A particle in a convex pentagon

The vertices are A(0, 0), B(6, 0), C(9, 2), D(8, 5) and E(0, 5). Bound the lowest eigenvalue λ of the continuum −∇² with hard walls.

Bounds are rounded outwards (lower ones down, upper ones up), and mean energies are rounded up. Gaps and errors come from the printed bounds.

Each side has a linear function d that vanishes on it, and a point's distance from it is d/|∇d|.

side | function | length | value at (4, 5/2) | length/distance
AB | d₁ = y | 6 | 5/2 | 12/5
BC | d₂ = 3y + 12 − 2x | √13 | 23/2 | 26/23
CD | d₃ = 29 − 3x − y | √10 | 29/2 | 20/29
DE | d₄ = 5 − y | 8 | 5/2 | 16/5
EA | d₅ = x | 5 | 4 | 5/4

The area is S = 40.5, the perimeter P = 25.768, and the last column adds up to Q = 8.6701. As d₁ + d₄ = 5, the inradius is R ≤ 5/(1 + 1) ≤ 2.500. With j = 2.4048255… the first zero of J₀, the classical inequalities for convex regions give:

name | inequality | bound
Hersch | λ ≥ (π/2R)² | 0.3947
Makai | λ ≥ (πP/4S)² | 0.2497
Faber–Krahn | λ ≥ πj²/S | 0.4486
Pólya–Szegő | λ ≤ j²Q/2S | 0.6191
Pólya | λ ≤ (πP/2S)² | 0.9989

Next, |∇ψ|² = (∂yψ)² + (∂xψ)². The longest chords in these directions are 5×(0, 1) (between E and A) and 9×(1, 0) (between C and (0, 2)). On a chord t×v, the squared derivative along v costs at least π²/t², so λ ≥ π²(1/25 + 1/81) ≥ 0.5166.

Barta's bound is the infimum of −∇²φ/φ for a positive φ. With φ = d₁^0.8 d₂^0.2 d₃^0.7 d₄^0.8 d₅ that ratio is

0.16/d₁² + 2.08/d₂² + 2.1/d₃² + 0.16/d₄² − 0.96/(d₁d₂) + 1.12/(d₁d₃) + 1.28/(d₁d₄) − 0.84/(d₂d₃) + 0.96/(d₂d₄) + 0.8/(d₂d₅) − 1.12/(d₃d₄) + 4.2/(d₃d₅).

Exact Bernstein coefficients on 19 triangles show it to be at least 0.365. At (3.8, 2.5), where d = (2.5, 11.9, 15.1, 2.5, 3.8), it is 0.3661. This bound is below Faber–Krahn's.

Crouzeix–Raviart elements prove λ₂ ≥ 0.977, so Temple's bound is mean − variance/(0.977 − mean). The trial states are d₁d₂d₃d₄d₅ times a polynomial. The mean energy and variance below belong to the polynomial that is best for Temple, and Rayleigh's upper bound has its own.

degree | terms | mean | variance | Temple | Rayleigh | gap/Rayleigh | time
0 | 1 | 0.6084 | 0.1187 | 0.2863 | 0.6084 | 53% | 4 ms
1 | 3 | 0.5628 | 0.0453 | 0.4534 | 0.5575 | 19% | 5 ms
2 | 6 | 0.6173 | 0.04903 | 0.4809 | 0.5521 | 13% | 7 ms
4 | 15 | 0.6880 | 0.04622 | 0.5280 | 0.5484 | 3.7% | 10 ms
6 | 28 | 0.70571 | 0.04583 | 0.5367 | 0.5474 | 2.0% | 20 ms
8 | 45 | 0.7060 | 0.04523 | 0.5390 | 0.54707 | 1.5% | 30 ms

Lehmann–Goerisch with 491 quintic finite-element functions gives 0.5468080 ≤ λ ≤ 0.5468082. Measured from the latter, Temple's error at degree 8 is about 30 times Rayleigh's. At B, with 146.3°, ψ grows as r^1.23, but these polynomials as r².